Handy–Bessis bounds for a superconducting island with Josephson energy −8 sin φ + 15 cos 2φ + 3 cos 3φ + 2 sin 3φ

A superconducting island has H = 4n² + V in units of its charging energy e²/2C, with V = −8 sin φ + 15 cos 2φ + 3 cos 3φ + 2 sin 3φ. The phase φ has period 2π, and n = −i d/dφ counts Cooper pairs, with no cut-off. V has a local minimum of −25.5 at φ ≈ 1.47; a local minimum of −6.02 at φ ≈ −1.36; a local maximum of 12.1 at φ ≈ −3.08; a local maximum of 18.0 at φ ≈ −0.0231. Bound the lowest level, E₀.

Bounds, including derived ones, are rounded outwards (lower ones down, upper ones up). Widths come from the printed numbers.

The lowest state has no node, so cₜ = ∫ψ cos tφ dφ and sₜ = ∫ψ sin tφ dφ are the moments of a positive measure. For a test function h, (H − E)h = R with
  R = −4h″ + (−8 sin φ + 15 cos 2φ + 3 cos 3φ + 2 sin 3φ − E)h.
At E = E₀, ∫Rψ dφ = 0. Taking h = cos tφ and sin tφ gives
  1.5cₜ₊₃ + 7.5cₜ₊₂ + [4t² − E]cₜ + 7.5cₜ₋₂ + 1.5cₜ₋₃ + sₜ₊₃ − 4sₜ₊₁ + 4sₜ₋₁ − sₜ₋₃ = 0
  −cₜ₊₃ + 4cₜ₊₁ − 4cₜ₋₁ + cₜ₋₃ + 1.5sₜ₊₃ + 7.5sₜ₊₂ + [4t² − E]sₜ + 7.5sₜ₋₂ + 1.5sₜ₋₃ = 0
With c₀ = 1, in terms of E, c₁, s₁, c₂, s₂ and c₃,
  s₃ = 0.5E + 4s₁ − 7.5c₂ − 1.5c₃
  s₄ = (48 − 45E − 92c₁ + 8Ec₁ − 318s₁ + 12Es₁ + 603c₂ + 42s₂ + 75c₃)/26
  c₄ = (−16 + 15E − 69c₁ + 6Ec₁ + 106s₁ − 4Es₁ − 214c₂ + 12s₂ − 90c₃)/13
  s₅ = (−1980 + 1333E + 8592c₁ − 720Ec₁ + 9328s₁ − 300Es₁ − 19079c₂ + 104Ec₂ − 5106s₂ + 156Es₂ + 777c₃)/338
  c₅ = (855 − 1194E + 1452c₁ − 150Ec₁ − 8760s₁ + 360Es₁ + 15087c₂ + 78Ec₂ + 922s₂ − 52Es₂ + 4915c₃)/169

Their Toeplitz matrix must be positive. Where that fails, some h has R > 0, which the integral above forbids at E₀. At E = −17,
  h = 120 − 40 cos 2φ − cos 3φ − 30 sin 3φ
  h″ = 160 cos 2φ + 9 cos 3φ + 270 sin 3φ
  R = 1708.5 − 67.5 cos φ − 1385 sin φ + 600 cos 2φ − 4 sin 2φ + 307 cos 3φ − 1190 sin 3φ − 420 cos 4φ + 4 sin 4φ − 67.5 cos 5φ − 265 sin 5φ + 28.5 cos 6φ − 46 sin 6φ
R is positive, with minimum 43 at φ ≈ 1.38. As h > 0 too, the local energy E + R/h exceeds E, and E₀ > −17 (Barta).
At E = −8,
  h = 30 − 20 cos φ − 170 sin φ − 16 sin 2φ + cos 3φ + 40 sin 3φ
  h″ = 20 cos φ + 170 sin φ + 64 sin 2φ − 9 cos 3φ − 360 sin 3φ
  R = 961.5 − 334.5 cos φ − 681 sin φ − 590 cos 2φ − 65 sin 2φ − 80 cos 3φ + 545 sin 3φ + 300 cos 4φ − 399 sin 4φ + 23.5 cos 5φ + 276 sin 5φ − 38.5 cos 6φ + 61 sin 6φ
R is positive, with minimum 2.2 at φ ≈ 2.04. Here h changes sign at φ ≈ 0.132 and 2.51. Kept only where h < 0, so that hR < 0, the test function is a trial state of energy below E, so E₀ < −8.
The table has the best bounds found as more moments are used, each with an exactly checked h. Diagonalization guides the search for E. The interval's width is relative to the first excitation energy, E₁ − E₀ ≈ 15.6.

moments up to | matrix size | E₀ | width | seconds
harmonic 4 | 5 | [−23.7, 13.6] | 2.4 | 0.03
harmonic 6 | 7 | [−15.9, −9.6] | 0.40 | 0.04
harmonic 8 | 9 | [−13.68, −12.91] | 0.049 | 0.06
harmonic 10 | 11 | [−13.347, −13.288] | 0.0038 | 0.1
harmonic 12 | 13 | [−13.3189, −13.3158] | 2.0×10⁻⁴ | 0.1
harmonic 14 | 15 | [−13.31739, −13.31726] | 8.3×10⁻⁶ | 0.2
harmonic 16 | 17 | [−13.3173258, −13.3173224] | 2.2×10⁻⁷ | 0.2
harmonic 20 | 21 | [−13.3173241, −13.3173240] | 6.4×10⁻⁹ | 0.4

Perturbation theory about the free island multiplies its lowest state by 1 + h₁ + h₂ + …, with
  h₁ = (288 sin φ − 135 cos 2φ − 12 cos 3φ − 8 sin 3φ)/144
Its partial sums, of the terms as rounded, compare with the best bounds on E₀ as follows.

order | energy term | sum | (sum − nearer bound)/(E₁ − E₀)
0 and 1 | 0 | 0 | 0.85
2 | −4381/288 ≈ −15.21 | −15.21 | −0.12
3 | −305/12 ≈ −25.42 | −40.63 | −1.8
4 | ≈ −23.13 | −63.76 | −3.2
5 | ≈ 89.23 | 25.47 | 2.5
6 | ≈ 465.24 | 490.71 | 32

Let E* be the lowest level for V = −8 sin φ + 7.5 cos 2φ + 3 cos 3φ + 2 sin 3φ. With test functions h,
  R = −4h″ + (−8 sin φ + 7.5 cos 2φ + 3 cos 3φ + 2 sin 3φ − E)h
  1.5cₜ₊₃ + 3.75cₜ₊₂ + [4t² − E]cₜ + 3.75cₜ₋₂ + 1.5cₜ₋₃ + sₜ₊₃ − 4sₜ₊₁ + 4sₜ₋₁ − sₜ₋₃ = 0
  −cₜ₊₃ + 4cₜ₊₁ − 4cₜ₋₁ + cₜ₋₃ + 1.5sₜ₊₃ + 3.75sₜ₊₂ + [4t² − E]sₜ + 3.75sₜ₋₂ + 1.5sₜ₋₃ = 0
  s₃ = 0.5E + 4s₁ − 3.75c₂ − 1.5c₃
  s₄ = (192 − 90E − 248c₁ + 32Ec₁ − 732s₁ + 48Es₁ + 387c₂ + 168s₂ + 150c₃)/104
  c₄ = (−64 + 30E − 186c₁ + 24Ec₁ + 244s₁ − 16Es₁ − 181c₂ + 48s₂ − 180c₃)/52
At E = −11,
  h = 86 − 15 cos φ + 50 sin φ − 30 cos 2φ + 10 sin 2φ − cos 3φ − 20 sin 3φ
  h″ = 15 cos φ − 50 sin φ + 120 cos 2φ − 40 sin 2φ + 9 cos 3φ + 180 sin 3φ
  R = 612 − 360 cos φ − 365.5 sin φ + 142.5 cos 2φ + 236 sin 2φ + 194.75 cos 3φ − 460.5 sin 3φ − 265 cos 4φ + 101.5 sin 4φ − 58.75 cos 5φ − 90 sin 5φ + 18.5 cos 6φ − 31 sin 6φ
R is positive, with minimum 16 at φ ≈ 1.33. Also h > 0, so E* > −11.
At E = −4,
  h = −20 − 30 cos φ − 250 sin φ + 50 cos 2φ − 30 sin 2φ + cos 3φ + 40 sin 3φ
  h″ = 30 cos φ + 250 sin φ − 200 cos 2φ + 120 sin 2φ − 9 cos 3φ − 360 sin 3φ
  R = 1149 − 183.75 cos φ − 457.5 sin φ − 605 cos 2φ − 131 sin 2φ − 252.5 cos 3φ + 422.5 sin 3φ + 552.5 cos 4φ − 521.5 sin 4φ + 108.75 cos 5φ + 155 sin 5φ − 38.5 cos 6φ + 61 sin 6φ
R is positive, with minimum 25 at φ ≈ −2.63. Here h changes sign at φ ≈ 0.00525 and 2.73, so E* < −4.
Moments up to harmonic 20 put E* in [−8.4971571, −8.4971570], and E* − E₀ in [4.8201669, 4.8201671].